He⁺ in a spherical cavity with a screening cloud: Temple and Lehmann bounds

In atomic units, H = −½∇² − 2/r + 0.75 − 0.0625r² acts in the 3D continuum region r < 2, with ψ = 0 at r = 2. The terms after the first two are the potential of a uniform cloud of charge −1 that fills the ball. Enclose E, the second level with ℓ = 0. Levels are counted within that sector.

Bounds, including intermediate ones, are rounded outwards (lower ones down, upper ones up). Gaps and percentages come from the printed numbers.

If E < ρ ≤ E₃, the third level, then (H − E)(H − ρ) ≥ 0. That gives Temple's E ≥ ⟨H⟩ − variance/(ρ − ⟨H⟩) whenever ⟨H⟩ < ρ. The terms 0.75 − 0.0625r² are at least 0.5. Removing the wall at r = 2 lowers every level, to the Coulomb level n = 3, so E₃ ≥ −2²/(2·3²) + 0.5 ≥ 0.2777. A share 0.42 of the kinetic energy holds −2/r above its level n = 1, −2/0.42. The other 0.58 sees the empty cavity, whose third level exceeds 11.1, so E₃ ≥ 0.58·11.1 − 2/0.42 + 0.5 ≥ 2.176. The tangent 2/r ≤ (1/8)/r² + 8 turns the empty cavity's Bessel order 1/2 into 0. That function's third positive zero exceeds 8.653, so E₃ ≥ 8.653²/8 − 8 + 0.5 ≥ 1.859. For a higher floor, a polynomial with two nodes whose local energy Hψ/ψ is proved to exceed 8.15 shows that E₃ does too. Rounding down, take ρ = 8.1.

Put r = 2x and write the radial function as f(x). On 0 < x < 1,
  Hf = [−x f″ − 2f′ − (8 − 6x + 2x³)f]/(8x).
The measure is x² dx, and f needs f(1) = 0. The first three basis functions are
  f₁ = 1 − x,  Hf₁ = −(3/4)/x + 7/4 − (3/4)x − (1/4)x² + (1/4)x³
  f₂ = x − x²,  Hf₂ = −(1/4)/x − 1/4 + (7/4)x − (3/4)x² − (1/4)x³ + (1/4)x⁴
  f₃ = x² − x³,  Hf₃ = −3/4 + ½x + (7/4)x² − (3/4)x³ − (1/4)x⁴ + (1/4)x⁵
i, j | ⟨fᵢ, fⱼ⟩ | ⟨fᵢ, Hfⱼ⟩ | ⟨Hfᵢ, Hfⱼ⟩
1, 1 | 1/30 | −2/105 | 2033/20160
1, 2 | 1/60 | −1/672 | 2461/40320
2, 2 | 1/105 | 31/5040 | 893/15840
1, 3 | 1/105 | 1/504 | 4469/110880
2, 3 | 1/168 | 17/2520 | 12143/221760
3, 3 | 1/252 | 401/55440 | 47483/720720

The 2×2 secular equation 1344ε² − 2480ε − 4043 = 0 has roots −1.0419 and 2.8872 (rounded up), so E ≤ 2.8872. Lehmann's vector, which maximizes the Temple bound, is near
  f = 2f₁ − 5f₂ = 2 − 7x + 5x²,
  Hf = −(1/4)/x + 19/4 − (41/4)x + (13/4)x² + (7/4)x³ − (5/4)x⁴,
with ⟨H⟩ = 541/192 ≈ 2.818 and variance 7.602. Subtracting 7.602/5.282 ≈ 1.439 gives E ≥ 1.37.
The 3×3 secular equation 12672ε³ − 136320ε² + 104388ε + 341585 = 0 has roots −1.1961, 2.3455 and 9.6083 (rounded up), so E ≤ 2.3455. Lehmann's vector is near
  f = 9f₁ − 30f₂ + 17f₃ = 9 − 39x + 47x² − 17x³,
  Hf = (3/4)/x + 21/2 − (203/4)x + 50x² − 3x³ − (47/4)x⁴ + (17/4)x⁵,
with ⟨H⟩ = 33983/14476 ≈ 2.3475 and variance 0.1110. Subtracting 0.1110/5.753 ≈ 0.0193 gives E ≥ 2.3282.

More polynomials close the gap, which is given relative to Δ = E₃ − E ≈ 5.81:
functions | Ritz upper | Temple with Ritz's vector | Lehmann lower | gap/Δ | seconds
2 | 2.9 | 1.2 | 1.3 | 0.28 | 0.002
3 | 2.346 | 2.323 | 2.328 | 0.0031 | 0.003
4 | 2.3447 | 2.3240 | 2.3414 | 5.7e-4 | 0.004
5 | 2.3428797 | 2.3428346 | 2.3428754 | 7.4e-7 | 0.006
7 | 2.3428778462 | 2.3428778325 | 2.3428778417 | 7.7e-10 | 0.009

The lower bound that each floor gives, with three functions:
floor | ρ | Lehmann
free atom | 0.2777 | no bound
shared kinetic energy | 2.176 | no bound
inverse-square tangent | 1.859 | no bound
local energy | 8.15 | 2.3285
At ρ = 8.1, raising the lower bound from 2.328 to 2.3428778417 closes 83% of the 3-function gap.

Local-energy bounds on the lowest level at four values of ℓ:
ℓ | lower | upper
0 | −1.2189 | −1.2188
1 | 1.2425 | 1.2426
2 | 3.1317 | 3.1318
3 | 5.2040 | 5.2041
So E lies above the lowest levels of ℓ = 0 and 1, and below every level of ℓ = 2 and 3.